The saturation field of the spin-(2, 1) Ising–Heisenberg bond-alternating chain with single-ion anisotropy and biquadratic exchange

Each cell n ∈ ℤ has spins aₙ and bₙ of lengths 2 and 1 (ħ = 1), and

H = H₀ − h Sᶻ_total, with H₀ = Σₙ [aₙ·bₙ − 0.75 bᶻₙaᶻₙ₊₁ + 0.25 [(aᶻₙ)² + (bᶻₙ)²] + 0.2 (aₙ·bₙ)²].

Bracket h_sat, the least h at which the polarized state is a ground state.

Bounds and percentage ranges are rounded outwards (lower ends down, upper ends up), sometimes with a tiny safety margin, but values after ≈ are rounded to the nearest. Excesses come from the printed numbers.

The polarized state has ⟨H₀⟩ = 2 − 0.75 × 2 + 0.25 × 4 + 0.25 × 1 + 0.2 × 4 = 2.55 per cell. A magnon (one spin lowered by a step) of momentum k costs an eigenvalue of h + T, where the Hermitian matrix T has

T_aa = −1.2, T_bb = −1.15, T_ab = 1.2√2.

At every k, det(h + T) = h² − 2.35h − 1.5. The largest root in h is the same at every k (a flat band). Below it a magnon lowers the energy, so h_sat ≥ h₁ = (47 + √4609)/40 ≈ 2.87224.

N magnons that change H₀ by E prove h_sat ≥ −E/N. A site named twice is lowered twice. On Bloch sums of the magnon pairs a₁a₂, a₁b₂, b₁a₂ and b₁b₂ with momentum 0, H₀ changes by [[−2.4, 1.2√2, 1.2√2, 0], [1.2√2, −2.35, 0, 1.2√2], [1.2√2, 0, −3.1, 1.2√2], [0, 1.2√2, 1.2√2, −2.3]], with lowest level at most −5.9601, so h_sat ≥ 2.9800, above h₁. Each row below limits the span from the first magnon to the last, in sites ordered a₁, b₁, a₂, …, which cramps the larger N.

N | greatest span | states | momentum | mean span | h_sat ≥ | above h₁?
2 | 48 | 98 | 0 | 1.9 | 2.98005 | yes
3 | 24 | 649 | 0 | 3.9 | 3.00749 | yes
4 | 12 | 885 | 0 | 5.9 | 3.02191 | yes
5 | 8 | 872 | 0 | 7.5 | 2.86714 | no
6 | 6 | 662 | 0 | 5.4 | 2.12240 | no

The four magnons favour b₁a₂b₃a₄ (9.2%), b₁a₂a₃a₄ (7.4%) and b₁b₂a₃a₄ (7.1%), with the rest spread over other configurations. A matrix-product state of bond dimension 4 has ⟨H₀⟩ ≤ −0.514888 and ⟨Sᶻ⟩ ≥ 1.999999 per cell, which gives h_sat ≥ (2.55 + 0.514888)/(3 − 1.999999) ≥ 3.06488.

From above, H is the sum of the translates of

K = a₁·b₁ − (3/4) bᶻ₁aᶻ₂ + (1/8) [(aᶻ₁)² + (aᶻ₂)²] + (1/4) (bᶻ₁)² + (1/5) (a₁·b₁)² − h[(1/2) (aᶻ₁ + aᶻ₂) + bᶻ₁],

whose polarized state lies below all its states with 1, 2, 3 and 4 magnons beyond h ≈ 4.75000, 3.417, 2.553 and 1.895 respectively (no larger number needs more than the highest of these), so h_sat ≤ 4.75001. Longer runs of sites, and added terms that cancel between translates, give these upper bounds:

best cluster tried of each length | equal shares | best terms added | excess over 3.06488 | time
a₁b₁a₂ | 4.75001 | 3.0701 | 0.17% | 0.1 s
a₁…b₂ | 3.573 | 3.0701 | 0.17% | 0.2 s
a₁…a₃ | 4.044 | 3.06518 | 0.0098% | 2 s

So 3.06488 ≤ h_sat ≤ 3.06518, which exceeds h₁ by 6.7 to 6.8%. The lower bound comes from the matrix-product state, and the upper from the row a₁…a₃, by separate certificates that are not printed.

With coupling g on (aₙ·bₙ)², and 2, 3 and 4 magnons kept within spans of only 32, 16 and 10 sites, which can understate or hide their binding:

g | h₁ | reached at | from 2 to 4 magnons | best upper bound on a₁…a₃
0.1 | (41 + √3881)/40 ≈ 2.5824 | every k | 2.7326 (N = 4) | 2.7756
0.3 | (53 + 3√601)/40 ≈ 3.1636 | every k | 3.3126 (N = 4) | 3.3562
0.4 | (59 + √6281)/40 ≈ 3.4563 | every k | 3.6045 (N = 4) | 3.6483
0.6 | (71 + √8241)/40 ≈ 4.0445 | every k | 4.1911 (N = 4) | 4.2351
0.8 | (83 + √10489)/40 ≈ 4.6354 | every k | 4.7805 (N = 4) | 4.8246